Building the Kantorovich potential of four electrons on 7 sites of a honeycomb lattice

A finite lattice model has four electrons, at most one per site. Along two unit vectors at 60°, the sites are A (3,0), B (2,1), C (2,2), D (3,2), E (0,3), F (1,3), G (1,4):

     A
    B
     C D
  E F
     G

The softened Coulomb pair energy 500/√(r² + 9) is rounded to w = 158, 144, 139, 125, 118, 109 at squared distances r² = 1, 3, 4, 7, 9, 12. The mean occupations are ρ = A 0.5, B 0.9, C 0.3, D 0.2, E 0.9, F 0.6, G 0.6. A plan is a mixture of configurations (lists of occupied sites) with these means, and V is the least mean repulsion of any plan. No quantum state with these occupations has less.

The pair energies are
    B   C   D   E   F   G
A 158 144 139 118 125 109
B     158 144 139 144 125
C         158 144 158 144
D             125 144 139
E                 158 144
F                     158

Given any potential u on the sites, call a configuration's repulsion minus its sum of u its net energy. If c is the lowest of the 35 net energies, averaging gives V ≥ c + Σ u_i ρ_i. Start from the Hartree potential Σ_{j≠i} w_ij ρ_j, rounded: u = A 460, B 442, C 557, D 529, E 434, F 505, G 462. The lowest is ACDF, with c = 868 − 460 − 557 − 529 − 505 = −1183, so V ≥ −1183 + 1871.5 = 688.5.

If every lowest configuration has at most k electrons in a set S, but ρ(S) > k, raising u on S by δ gains δ(ρ(S) − k), until a fuller configuration ties. Each step scans many sets for an S with a large gain. It lists the configurations that are lowest, then one that ties with them soonest and its present net energy.
1. S = BEF has ρ = 2.4 but gets 1 from ACDF. CDEF has 2 there, at 887 − 557 − 529 − 434 − 505 = −1138, so δ = 45. Now u = (460, 487, 557, 529, 479, 550, 462), c = −1228, V ≥ 751.5.
2. S = BEG has ρ = 2.4 but gets at most 1 from ACDF, CDEF. BDEF has 2 there, at 854 − 487 − 529 − 479 − 550 = −1191, so δ = 37. Now u = (460, 524, 557, 529, 516, 550, 499), c = −1265, V ≥ 803.3.
3. S = ABEFG has ρ = 3.5 but gets at most 3 from BDEF, CDEF. BEFG has 4 there, at 868 − 524 − 516 − 550 − 499 = −1221, so δ = 44. Now u = (504, 568, 557, 529, 560, 594, 543), c = −1397, V ≥ 825.3.
4. S = ABCE has ρ = 2.6 but gets 2 from BDEF, BEFG. ABEF has 3 there, at 842 − 504 − 568 − 560 − 594 = −1384, so δ = 13. Now u = (517, 581, 570, 529, 573, 594, 543), c = −1423, V ≥ 833.1.
5. S = C has ρ = 0.3 but gets none from ABEF, BDEF, BEFG. BCEF has 1 there, at 901 − 581 − 570 − 573 − 594 = −1417, so δ = 6. Now u = (517, 581, 576, 529, 573, 594, 543), c = −1423, V ≥ 834.9.
6. S = ACDFG has ρ = 2.2 but gets 2 from ABEF, BCEF, BDEF, BEFG. ABFG has 3 there, at 819 − 517 − 581 − 594 − 543 = −1416, so δ = 7. Now u = (524, 581, 583, 536, 573, 601, 550), c = −1437, V ≥ 836.3.
7. S = ABCDEG has ρ = 3.4 but gets 3 from ABEF, ABFG, BCEF, BDEF, BEFG. ABEG has 4 there, at 793 − 524 − 581 − 573 − 550 = −1435, so δ = 2. Now u = (526, 583, 585, 538, 575, 601, 552), c = −1443, V ≥ 837.1.
8. S = CDG has ρ = 1.1 but gets at most 1 from ABEF, ABEG, ABFG, BCEF, BDEF, BEFG. BCEG has 2 there, at 854 − 583 − 585 − 575 − 552 = −1441, so δ = 2. Now u = (526, 583, 587, 540, 575, 601, 554), c = −1445, V ≥ 837.3.
9. S = ACDEFG has ρ = 3.1 but gets 3 from ABEG, ABFG, BCEF, BCEG, BDEF, BEFG. AEFG has 4 there, at 812 − 526 − 575 − 601 − 554 = −1444, so δ = 1. Now u = (527, 583, 588, 541, 576, 602, 555), c = −1448, V ≥ 837.4.

The lowest configurations can now be mixed into ρ, and such a plan attains the bound:
probability | configuration | repulsion | sum of u
0.3 | ABEG | 158 + 118 + 109 + 139 + 125 + 144 = 793 | 2241
0.2 | BCEF | 158 + 139 + 144 + 144 + 158 + 158 = 901 | 2349
0.2 | BDEF | 144 + 139 + 144 + 125 + 144 + 158 = 854 | 2302
0.1 | ABFG | 158 + 125 + 109 + 144 + 125 + 158 = 819 | 2267
0.1 | AEFG | 118 + 125 + 109 + 158 + 144 + 158 = 812 | 2260
0.1 | BCEG | 158 + 139 + 125 + 144 + 144 + 144 = 854 | 2302
Hence V = 0.3·793 + 0.2·901 + 0.2·854 + 0.1·819 + 0.1·812 + 0.1·854 = 837.4, which is 98.07 below the mean field, Σ_{i<j} w_ij ρ_i ρ_j = 935.47. Relative to that 98.07, the gap was 152% initially, 35% after step 2, 2.5% after step 5, 0.31% after step 7 and 0.10% after step 8.

An error in the potential leaves the bound valid, at this price:
change | a lowest configuration | change in c | change in Σ u_i ρ_i | loss
u_B + 5 | ABEG | −5 | 4.5 | 0.5
u_B − 5 | AEFG | 0 | −4.5 | 4.5
u_E + 5 | ABEG | −5 | 4.5 | 0.5
u_E − 5 | ABFG | 0 | −4.5 | 4.5
u_F + 5 | ABFG | −5 | 3 | 2
u_F − 5 | ABEG | 0 | −3 | 3
u_G + 5 | ABEG | −5 | 3 | 2
u_G − 5 | BCEF | 0 | −3 | 3